Charge transfer with five strictly correlated electrons on 9 sites of a kagome lattice

A finite lattice model has five electrons, at most one per site. Along two unit vectors at 60°, the sites are A (2,0), B (0,1), C (1,1), D (2,1), E (3,1), F (0,2), G (2,2), H (0,3), J (2,3):

     A
  B C D E
   F   G
    H   J

The Coulomb pair energy 100/r is rounded to w = 100, 58, 50, 38, 33, 29 at squared distances r² = 1, 3, 4, 7, 9, 12. For 0 ≤ x ≤ 0.9 the mean occupations are ρ = A 0.8, B 0.5, C 0.2, D 0.6, E 1 − x, F 0.6, G 0.5, H 0.7, J 0.1 + x. A plan is a mixture of configurations (lists of occupied sites) with these means, and V(x) is the least mean repulsion of any plan.

The pair energies are
   B   C   D   E   F   G   H   J
A 58 100 100  58  50  50  38  33
B    100  50  33 100  38  50  29
C        100  50 100  58  58  38
D            100  58 100  50  50
E                 38 100  38  58
F                     50 100  38
G                         58 100
H                             50

Lower bounds. For a potential u on the sites, let c be the least of repulsion minus summed u over the 126 configurations. Averaging over a plan gives V(x) ≥ c + Σ u_i ρ_i(x), a line of slope u_J − u_E. Each u below is optimal at the stated x, and a configuration that attains c is in brackets.
1. At x = 0, u = (78, 53, 132, 170, 99, 108, 116, 54, 0) has c = 575 − 454 = 121 (ABDEH) and Σuρ = 476.9 − 99x, so V ≥ 597.9 − 99x.
2. At x = 0.9, u = (17, 1, 72, 84, 17, 60, 80, 18, 0) has c = 508 − 120 = 388 (ABDHJ) and Σuρ = 184.5 − 17x, so V ≥ 572.5 − 17x.
3. Lines 1 and 2 cross at x ≈ 0.31, where u = (67, 49, 125, 134, 63, 108, 84, 58, 0) has c = 592 − 392 = 200 (ABDGH) and Σuρ = 393.9 − 63x, so V ≥ 593.9 − 63x.
4. Lines 1 and 3 cross at x ≈ 0.11, where u = (71, 53, 129, 138, 67, 112, 88, 58, 0) has c = 592 − 408 = 184 (ABDGH) and Σuρ = 410.7 − 67x, so V ≥ 594.7 − 67x.
5. Lines 2 and 3 cross at x ≈ 0.47, where u = (34, 20, 96, 101, 30, 79, 84, 29, 0) has c = 592 − 268 = 324 (ABDGH) and Σuρ = 256.7 − 30x, so V ≥ 580.7 − 30x.
6. Lines 2 and 5 cross at x ≈ 0.63, where u = (25, 12, 87, 96, 25, 71, 84, 25, 0) has c = 592 − 242 = 350 (ABDGH) and Σuρ = 228.1 − 25x, so V ≥ 578.1 − 25x.
7. Lines 5 and 6 cross at x = 0.52, where u = (26, 12, 88, 97, 26, 71, 84, 25, 0) has c = 592 − 244 = 348 (ABDGH) and Σuρ = 230.7 − 26x, so V ≥ 578.7 − 26x.

Upper bounds. At both ends, and wherever the highest line changes, a plan attains it:
x = 0: 0.3 ABEGH + 0.3 ADEFH + 0.1 ABDEH + 0.1 ACEFG + 0.1 BDEFG + 0.1 CDEFJ costs 0.3·521 + 0.3·630 + 0.1·575 + 0.1·654 + 0.1·667 + 0.1·630 = 597.9.
Lines 1 and 4, x = 3.2/32 = 0.1: 0.3 ABEGH + 0.3 ADEFH + 0.2 CDEFJ + 0.1 ABDGH + 0.1 ABEFG costs 0.3·521 + 0.3·630 + 0.2·630 + 0.1·592 + 0.1·575 = 588.
Lines 4 and 3, x = 0.8/4 = 0.2: 0.2 ABDGH + 0.2 ABEGH + 0.2 ADEFH + 0.1 ACEFJ + 0.1 AEFGH + 0.1 BDEFJ + 0.1 CDEFJ costs 0.2·592 + 0.2·521 + 0.2·630 + 0.1·563 + 0.1·580 + 0.1·554 + 0.1·630 = 581.3.
Lines 3 and 5, x = 13.2/33 = 0.4: 0.3 AEFGH + 0.2 ABDGH + 0.2 ABDHJ + 0.1 ACEFJ + 0.1 BDEFJ + 0.1 CDEFJ costs 0.3·580 + 0.2·592 + 0.2·508 + 0.1·563 + 0.1·554 + 0.1·630 = 568.7.
Lines 5 and 7, x = 2/4 = 0.5: 0.3 ABDHJ + 0.3 AEFGH + 0.1 ABDGH + 0.1 ACFGJ + 0.1 BDEFJ + 0.1 CDEFJ costs 0.3·508 + 0.3·580 + 0.1·592 + 0.1·617 + 0.1·554 + 0.1·630 = 565.7.
Lines 7 and 6, x = 0.6: 0.2 ABDHJ + 0.2 ACFGJ + 0.2 AEFGH + 0.1 ABDGH + 0.1 ADFHJ + 0.1 BDEFJ + 0.1 BDEHJ costs 0.2·508 + 0.2·617 + 0.2·580 + 0.1·592 + 0.1·567 + 0.1·554 + 0.1·508 = 563.1.
Lines 6 and 2, x = 5.6/8 = 0.7: 0.3 ABDHJ + 0.2 ACFGJ + 0.2 AEFGH + 0.1 ADFHJ + 0.1 BDEHJ + 0.1 BDFGJ costs 0.3·508 + 0.2·617 + 0.2·580 + 0.1·567 + 0.1·508 + 0.1·613 = 560.6.
x = 0.9: 0.3 ADFHJ + 0.2 ABGHJ + 0.2 ACFGJ + 0.1 ABDHJ + 0.1 BDEHJ + 0.1 BDFGJ costs 0.3·567 + 0.2·504 + 0.2·617 + 0.1·508 + 0.1·508 + 0.1·613 = 557.2.
Mixing neighbouring plans attains it in between, so V is exact throughout. Its greatest sag below its end-to-end chord is 11.11, and relative to that the largest gap was 64% with 2 lines, 19% with 3 or 4, 5.0% with 5 and 0.72% with 6.

At a kink two potentials are optimal, so their difference stops a combination of counts n from fluctuating:
x | slope | in every optimal plan
0.1 | −99 → −67 | 36n(FH) + 32n(BJ) + 29n(C) + 25n(A) + 4n(G) = 97, and also n(DEG) = 2
0.2 | −67 → −63 | n(HJ) = 1
0.4 | −63 → −30 | 29n(GJ) − 4n(ADE) = 21
0.5 | −30 → −26 | 2n(GJ) + n(DEH) = 4
0.6 | −26 → −25 | n(ACDE) = 2
0.7 | −25 → −17 | 11n(J) + 7n(G) + 4n(H) + 3n(AE) − n(D) − 4n(C) = 17, and also n(GHJ) = 2
For any bias b between −63 and −30, V(x) − bx is least at x = 0.4.